Weighted clusters for the spin-1/2 Heisenberg model on a partly triangle-decorated square-octagon lattice, J = (0.8, 1, 1)

Spins 1/2 sit on the infinite square-octagon lattice with an extra site joined to both ends of each bond of one kind. Its 2D cell has six sites (A1 to A4, B1, B2), and A4(−1,0) is A4 shifted by (−1,0) cells. Each cell's ten bonds form three symmetry classes:
class 1, J₁ = 0.8: A1–A3, A1–A4(−1,0), A2–A3(0,−1), A2–A4(−1,−1) (original bonds, making squares)
class 2, J₂ = 1: A1–A2, A3–A4 (original bonds, making dimers)
class 3, J₃ = 1: A1–B1, A2–B1, A3–B2, A4–B2 (making three-site paths)
H = Σ J Sᵢ·Sⱼ counts each bond once, with ħ = 1. Bound the ground-state energy per site, e.

Bounds are rounded outwards (lower ones down, upper ones up). Unless stated otherwise, gaps and percentages come from the printed numbers.

Let c₁, c₂, c₃ be the means of ⟨S·S⟩ over each class. Then e = (8/15)c₁ + (1/3)c₂ + (2/3)c₃. Adding angular momenta shows 2c₁ ≥ −1 on a two-arm star (A1, A3, A4(−1,0)) and c₂ + 2c₃ ≥ −3/4 on a triangle (A1, A2, B1). Multiplying by 4/15 and 1/3 and summing gives e ≥ −0.5167.

Any state bounds e from above. These repeat a unit along the given cell vectors, perhaps with commuting or disjoint gates on top, so that interval arithmetic can evaluate them on the infinite lattice.
optimized unit | repeated by | e ≤
twelve unentangled spins | (1,1) (1,−1) | −0.2583
twelve spins with 20 commuting gates exp(−iθSᶻSᶻ), one a bond, in local axes | (1,1) (1,−1) | −0.3753
one 12-site cluster | (1,1) (1,−1) | −0.3852
one 12-site cluster joined by one 4-site gate | (1,1) (1,−1) | −0.4102

For Anderson's cluster bound, spread one cell's total couplings, 3.2 for c₁, 2 for c₂ and 4 for c₃, over the matching terms in a cluster, to make an operator W. Averaged over its symmetry copies, ⟨W⟩ = 6e in the ground state, so e ≥ λ/6 for its lowest eigenvalue λ. The weights can be tuned, and other terms added with weights that cancel over equivalent places, since neither changes that average. These are six of 47 clusters tried with tuned weights, each the best trade-off of bound and simplicity in its size range, except IV, picked as a weaker contrast:
I, A1 with its four neighbours: A1, A2, B1, A3, A4(−1,0)
II, a class-1 bond with its six neighbours: A1, A3, B1, B2, A2, A4, A2(0,1), A4(−1,0)
III, A1 with its four neighbours and six further sites: A1, A2, B1, A3, A4(−1,0), A2(0,1), B1(0,1), B2, B2(−1,0), A4, A3(−1,0)
IV, an octagon with four of its twelve neighbours: A1, A2, A3(0,−1), A4(0,−1), A2(1,0), A1(1,0), A4, A3, B1, B2, B1(1,0), B2(0,−1)
V, A1 with its four neighbours and eight further sites: A1, A2, B1, A3, A4(−1,0), A2(0,1), B1(0,1), B2, B2(−1,0), A4, A3(−1,0), A3(0,−1), A4(−1,−1)
VI, a class-1 square with its eight neighbours and four further sites: A1, A3, A2(0,1), A4(−1,0), B2(−1,0), A3(−1,0), B2, A4, B1, B1(0,1), A2, A1(0,1), A1(−1,0), A2(−1,1), A1(1,0), A2(1,1)

The table has certified lower bounds on e, with the number of free weights in brackets. The gap is from a row's best bound to the best trial state's energy, relative to that energy's magnitude, 0.4102.
cluster | sites | bonds by class | equal weights | tuned weights | added pair terms | added four-site terms | gap | seconds
I | 5 | 2+1+2 | −0.5167 | −0.4475 (1) | none free | none free | 9.1% | <0.1
II | 8 | 4+2+4 | −0.5167 | −0.4447 (3) | −0.4439 (5) | −0.4431 (23) | 8.0% | 0.3
III | 11 | 4+3+7 | −0.4955 | −0.4378 (6) | −0.4367 (20) | not run | 6.5% | 0.4
IV | 12 | 4+4+8 | −0.5216 | none free | none free | none free | 27% | 0.1
V | 13 | 6+3+7 | −0.4705 | −0.4328 (7) | −0.4307 (24) | not run | 5.0% | 3
VI | 16 | 8+4+8 | −0.4594 | −0.4298 (5) | −0.4281 (17) | not run | 4.4% | 29
On VI, tuned weights close 60% of the gap from −0.4594 and added pair terms 3.5%. The 11 sites of III beat the 12 of IV by 0.0849.

Number the sites of V from 1 to 13. Each row's terms share its weight evenly.
for | terms | equal weight | mean in a ground state of that W | tuned weight
c₁ | 1–4, 1–5 | 16/15 | −0.431 | 1.84
c₁ | 2–12, 2–13 | 16/15 | −0.455 | 0.4
c₁ | 4–6, 5–6 | 16/15 | −0.371 | 0.96
c₂ | 1–2 | 2/3 | −0.051 | 0.93
c₂ | 4–10, 5–11 | 4/3 | −0.143 | 1.07
c₃ | 1–3 | 4/7 | −0.274 | 1.08
c₃ | 2–3 | 4/7 | −0.250 | 0.77
c₃ | 4–8, 5–9 | 8/7 | 0.110 | 1.3
c₃ | 6–7 | 4/7 | −0.467 | 0.16
c₃ | 8–10, 9–11 | 8/7 | −0.715 | 0.69
Equal weights let c₃ be −0.715 on 8–10 but 0.110 on the equivalent 4–8. Tuning gives these two terms the weights 0.35 and 0.65, and both means become −0.337 in a mixture of the tuned W's lowest states. For total Sᶻ = 1/2, 3/2, 5/2, 7/2, 9/2, W's lowest levels are −2.5966, −2.5966, −2.4943, −2.3266, −1.4059, and no other sector goes below the least of them. With these rounded weights, interval Cholesky factorization proves W ≥ −2.5967, so e ≥ −0.4328.

That optimum still tells apart operators that the lattice makes equivalent. Added terms equalize the sets (a), (b) and (c) in turn, each the best of up to four tried, using seven of the 17 further free weights.
set | added terms | mean just before its turn | weight
(a) | S·S on 1–6 | 0.211 | 0.063
(a) | S·S on 4–5 | 0.206 | −0.17
(a) | S·S on 12–13 | 0.250 | 0.107
(b) | S·S on 3–8, 3–9 | −0.219 | 0.013
(b) | S·S on 7–8, 7–9 | −0.277 | −0.013
(c) | S·S on 1–8, 1–9 | 0.146 | −0.074
(c) | S·S on 3–4, 3–5 | 0.148 | −0.101
(c) | S·S on 3–12, 3–13 | 0.134 | −0.18
(c) | S·S on 4–7, 5–7 | 0.153 | 0.126
(c) | S·S on 6–8, 6–9 | 0.164 | 0.229
The ten earlier weights are now 1.741, 0.348, 1.111, 0.959, 1.041, 1.029, 0.744, 1.401, 0.192, 0.634. With this rounding, W ≥ −2.5872, so e ≥ −0.4312, a gain of 0.0016. With unrounded weights, the three steps bring 41.5%, 21.5% and 37.0% of the gain. The table's −0.4307 comes from a separate certificate, with all 24 free weights tuned to seven decimals.

The best lower bound is the table's entry for VI with added pair terms, whose certificate isn't printed. So −0.4281 ≤ e ≤ −0.4102, which is 0.1519 to 0.1698 below the unentangled state's −0.2583. Diagonalizing 18 sites with periods (1,1) (1,−2) gives an uncertified −0.4292, which the lower bound rules out for the infinite lattice.
uncertified mean | optimum of cluster VI | best trial state | difference × coefficient in e
c₁ | −0.3827 | −0.3584 | 0.0130
c₂ | 0.0196 | 0.0199 | 0.0001
c₃ | −0.3458 | −0.3386 | 0.0048
The last column adds up to 0.0179, which is cluster VI's gap.

Retuning cluster V, without added terms, at other values of J₃ gives these bounds, beside its uncertified means:
J₃ | e ≥ | c₁ | c₂ | c₃
0.25 | −0.3435 | −0.36 | −0.42 | −0.05
0.5 | −0.3573 | −0.39 | −0.32 | −0.13
0.75 | −0.3864 | −0.40 | −0.19 | −0.22
1.25 | −0.4960 | −0.36 | 0.11 | −0.41
1.5 | −0.5677 | −0.33 | 0.17 | −0.44
2 | −0.7215 | −0.30 | 0.21 | −0.47
Used as a trial state at another J₃, the original ground state has energy e + ((2/3)c₃)(J₃ − 1), which can't be below that row's bound. Since e ≤ −0.4102, J₃ = 2 gives c₃ ≥ (−0.7215 + 0.4102)/(2/3) ≥ −0.467 and J₃ = 0.5 gives c₃ ≤ (−0.3573 + 0.4102)/(−1/3) ≤ −0.158.